Ground-state bootstrap of coupled anharmonic modes

On the whole of ℝ², with ħ = 1, H = 0.5p_x² + 0.125p_y² + V and
  V = x² + x⁴ + 0.5y² + 0.5y⁴ − x²y + 0.5xy.
Bound the ground energy E₀ on both sides.

Bounds, including derived ones, are rounded outwards (lower ones down, upper ones up). Widths, growth factors and percentages come from the printed numbers, and keep two significant digits.

The partial derivatives of V are
  V_x = 4x³ − 2xy + 2x + 0.5y
  V_y = 2y³ − x² + 0.5x + y
Stationarity, ⟨[H, O]⟩ = 0, gives
  O = xp_x: ⟨p_x²⟩ = 4⟨x⁴⟩ − 2⟨x²y⟩ + 2⟨x²⟩ + 0.5⟨xy⟩
  O = yp_y: ⟨p_y²⟩ = 8⟨y⁴⟩ − 4⟨x²y⟩ + 2⟨xy⟩ + 4⟨y²⟩
  O = p_x: 4⟨x³⟩ − 2⟨xy⟩ + 2⟨x⟩ + 0.5⟨y⟩ = 0
  O = p_y: 2⟨y³⟩ − ⟨x²⟩ + 0.5⟨x⟩ + ⟨y⟩ = 0
So E₀ = ⟨ε⟩, with ε = 3x⁴ + 1.5y⁴ − 2.5x²y + 2x² + xy + y².

Every state has ⟨O†O⟩ ≥ 0, and the ground state also has ⟨O†[H, O]⟩ ≥ 0, as O cannot lower its energy. For O = ∂_x + W, with a polynomial W, these are ⟨P⟩ ≥ 0 and ⟨N⟩ ≥ 0, where
  P = xV_x + W² − W_x, N = ½V_xx − 2WV_x + 0.5W_x² + 0.125W_y², and likewise in the other variables, with their own ⟨p²⟩ from above as the first term of P.

From below:
  O = ∂_x + 1.7x + 0.2y: P₁ = 4x⁴ − 2x²y + 4.89x² + 1.18xy + 0.04y² − 1.7
  O = ∂_y + 0.1 + 0.2x + 2.3y − 1.6x² + 0.5y²: P₂ = 2.56x⁴ − 1.6x²y² + 8.25y⁴ − 0.64x³ − 11.36x²y + 0.2xy² + 2.3y³ − 0.28x² + 2.92xy + 9.39y² + 0.04x − 0.54y − 2.29
  ε − 0.5P₁ − 0.125P₂ = 0.68x⁴ + 0.2x²y² + 0.46875y⁴ + 0.08x³ − 0.08x²y − 0.025xy² − 0.2875y³ − 0.41x² + 0.045xy − 0.19375y² − 0.005x + 0.0675y + 1.13625
This equals 1.024 + vᵀGv, where the positive pivots of G's Gaussian elimination show that it is a sum of squares:
  v = (y², x², y, x, 1), G = [0.46875, 0.1, −0.14375, −0.0125, −0.14; 0.1, 0.68, −0.04, 0.04, −0.22; −0.14375, −0.04, 0.08625, 0.0225, 0.03375; −0.0125, 0.04, 0.0225, 0.03, −0.0025; −0.14, −0.22, 0.03375, −0.0025, 0.11225], pivots ≈ 0.47, 0.66, 0.042, 0.018, 0.0048
Hence E₀ ≥ 1.024.

From above:
  O = ∂_x + 2.59x + 0.116y: N₃ = −20.72x⁴ − 0.928x³y + 10.36x²y + 0.464xy² − 4.36x² − 3.054xy − 0.116y² − y + 4.355732
  O = ∂_y + 0.116x + 3.66y: N₄ = −0.464xy³ − 14.64y⁴ + 0.232x³ + 7.32x²y − 0.116x² − 3.892xy − 4.32y² + 2.181178
  −ε − 0.22N₃ − 0.15N₄ − 0.04V_x − 0.03V_y = 1.5584x⁴ + 0.20416x³y + 0.0696xy³ + 0.696y⁴ − 0.1948x³ − 0.8772x²y − 0.10208xy² − 0.06y³ − 0.9934x² + 0.33568xy − 0.32648y² − 0.095x + 0.17y − 1.28543774
This equals −1.67 + vᵀGv:
  v = (y², xy, x², y, x, 1), G = [0.696, 0.0348, −0.13, −0.03, 0.06, −0.24; 0.0348, 0.26, 0.10208, −0.11104, −0.15, 0.05; −0.13, 0.10208, 1.5584, −0.2886, −0.0974, −0.57; −0.03, −0.11104, −0.2886, 0.15352, 0.11784, 0.085; 0.06, −0.15, −0.0974, 0.11784, 0.1466, −0.0475; −0.24, 0.05, −0.57, 0.085, −0.0475, 0.38456226], pivots ≈ 0.70, 0.26, 1.5, 0.064, 0.0087, 0.0072
Hence E₀ ≤ 1.67.

Give weight 1 to x and y and weight 2 to each momentum. Both conditions, for all O up to a total weight, and stationarity, for products of two such O, form a semidefinite program in the moments. Its least and greatest ⟨H⟩ bound E₀, and its duals are checked exactly. The width between the bounds is relative to the zero-point energy, E₀ − min V ≈ 1.21.

constraints | free moments | lower | upper | width | seconds
⟨V⟩ with position moments only | 14 | −0.0001 | none | — | 0.02
weight 2, without ⟨O†[H, O]⟩ ≥ 0 | 11 | 1.05 | none | — | 0.03
weight 2 (8 operators) | 17 | 1.05 | 1.52 | 0.39 | 0.04
weight 3 (16 operators) | 35 | 1.2135 | 1.227 | 0.011 | 0.1
weight 4 (30 operators) | 52 | 1.2146347 | 1.21476 | 1.0×10⁻⁴ | 0.5
weight 5 (50 operators) | 85 | 1.21463855 | 1.21463867 | 9.9×10⁻⁸ | 3

Trial states give E₀ ≤ 1.2223 (Hartree product) and E₀ ≤ 1.21463857 (44 oscillator states a variable). The bootstrap's upper bound passes the first at weight 4.

With constraints left out at weight 4, each bound's distance from the opposite end of the best interval, [1.21463855, 1.21463857], grows by the factor in brackets:

restriction | lower | upper
no O above weight 2 mixes variables | 1.214550 (×23) | 1.2160 (×11)
⟨O†O⟩ only without momenta | 1.09 (×32000) | 1.231 (×130)
⟨O†[H, O]⟩ ≥ 0 only to weight 3, stationarity kept | 1.21374 (×230) | 1.226 (×94)
no O of weight 4 acts on x | 1.21395 (×180) | 1.2224 (×64)
no O of weight 4 acts on y | 1.21438 (×67) | 1.2173 (×22)

The same constraints bound other means. The further columns are uncertified.

mean of | certified at weight 4 | a loose optimum at weight 2, without ⟨O†[H, O]⟩ ≥ 0 | Hartree product state
x | [−0.02037, −0.02026] | −0.024 | −0.014
y | [0.12478, 0.12492] | 0.14 | 0.12
x² | [0.24222, 0.24236] | 0.30 | 0.24
y² | [0.19419, 0.19432] | 0.23 | 0.19
xy | [−0.01902, −0.01896] | −0.032 | −0.0017
x⁴ | [0.16406, 0.16417] | 0.089 | 0.16
p_x² | [1.05577, 1.05598] | 0.85 | 1.06

The variance of x is at least 0.241, so the dipole sum rule makes its polarizability at least 4 × 0.241² ≥ 0.232. A Gaussian with variances 0.23 and 0.17, centred at (−0.01, 0.12), gives E₀ ≤ 1.2311, above the best upper bound by 1.4% of the zero-point energy. The harmonic approximation min V + ½Σω, with min V ≈ 0 and ω ≈ 0.46, 1.43, gives 0.945, which is provably too low.